Ground state of 4 logarithmic charges on the half-line x > −6 beside 2 fixed charges

4 classical unit charges move on the half-line x > −6, with the pair energy −ln|x − x′|. Each also has the energy U(x) = (1/2)x − ln|x + 6| − ln|x|, from a uniform field, a charge 1 fixed at −6 and a charge 1 fixed at 0. Find the lowest energy E₀, and how many charges lie on each side of 0.

Bounds, including the cost of any other n, are rounded outwards (lower ones down, upper ones up). Gaps come from the printed bounds.

With the order fixed, and the number n of charges left of 0, every term is convex, so the energy lies above its tangent plane and a stationary point is that sector's minimum. Following Stieltjes, let y = Π(x − x_i). The force on x_i from the other mobile charges is y″/(2y′), and must equal U′ = 1/2 − 1/(x + 6) − 1/x. So (x² + 6x)y″ + (−x² − 2x + 12)y′ vanishes at all 4 zeros of y, and is a multiple of y. The leading power fixes the factor as −4x + λ, with λ still free.

Moving −4xy to the left leaves a tridiagonal eigenvalue problem for λ:
1 ↦ 4x
x ↦ 3x² − 2x + 12
x² ↦ 2x³ − 2x² + 36x
x³ ↦ x⁴ + 72x²
x⁴ ↦ 4x⁴ + 120x³
The leading minors of λ minus this matrix, by the three-term recursion, are
λ
λ² + 2λ − 48
λ³ + 4λ² − 152λ − 96
λ⁴ + 4λ³ − 296λ² − 384λ + 6912
λ⁵ − 432λ³ + 320λ² + 26688λ − 16128

The last has 5 real roots. Each gives a y with a different n, as isolating its zeros in interval arithmetic shows, so every sector is covered. Σx and E use the unrounded zeros.
λ | Σx | zeros | n | E, at least
−19.369 | 23.369 | 0.936, 3.138, 6.765, 12.529 | 0 | −13.7309
−8.477 | 12.477 | −5.012, 1.622, 5.081, 10.786 | 1 | −19.2671
0.604 | 3.396 | −5.314, −3.604, 3.282, 9.032 | 2 | −21.645300
8.849 | −4.849 | −5.459, −4.178, −2.181, 6.97 | 3 | −21.4324
18.393 | −14.393 | −5.564, −4.553, −3.032, −1.244 | 4 | −18.5432
Each sector attains its E, so −21.645300 ≤ E₀ ≤ −21.645299, with n = 2. Any other n costs at least 0.21 more. For n = 2, y ≈ x⁴ − 3.396x³ − 61.02x² + 28.56x + 567.8.

Cluster bounds, for comparison. Averaging over all subsets of m charges, E is 12/(m(m − 1)) times the mean energy of a subset in the weaker field tU, with t = (m − 1)/3. The same equation gives a subset's minimum. The last column is the gap per pair, relative to the unit coupling.
m | t | best positions | minimum | factor | lower bound | gap
2 | 1/3 | −4.964, 6.416 | −4.19498 | 6 | −25.170 | 59%
3 | 2/3 | −5.316, −3.009, 6.836 | −11.42514 | 2 | −22.851 | 20%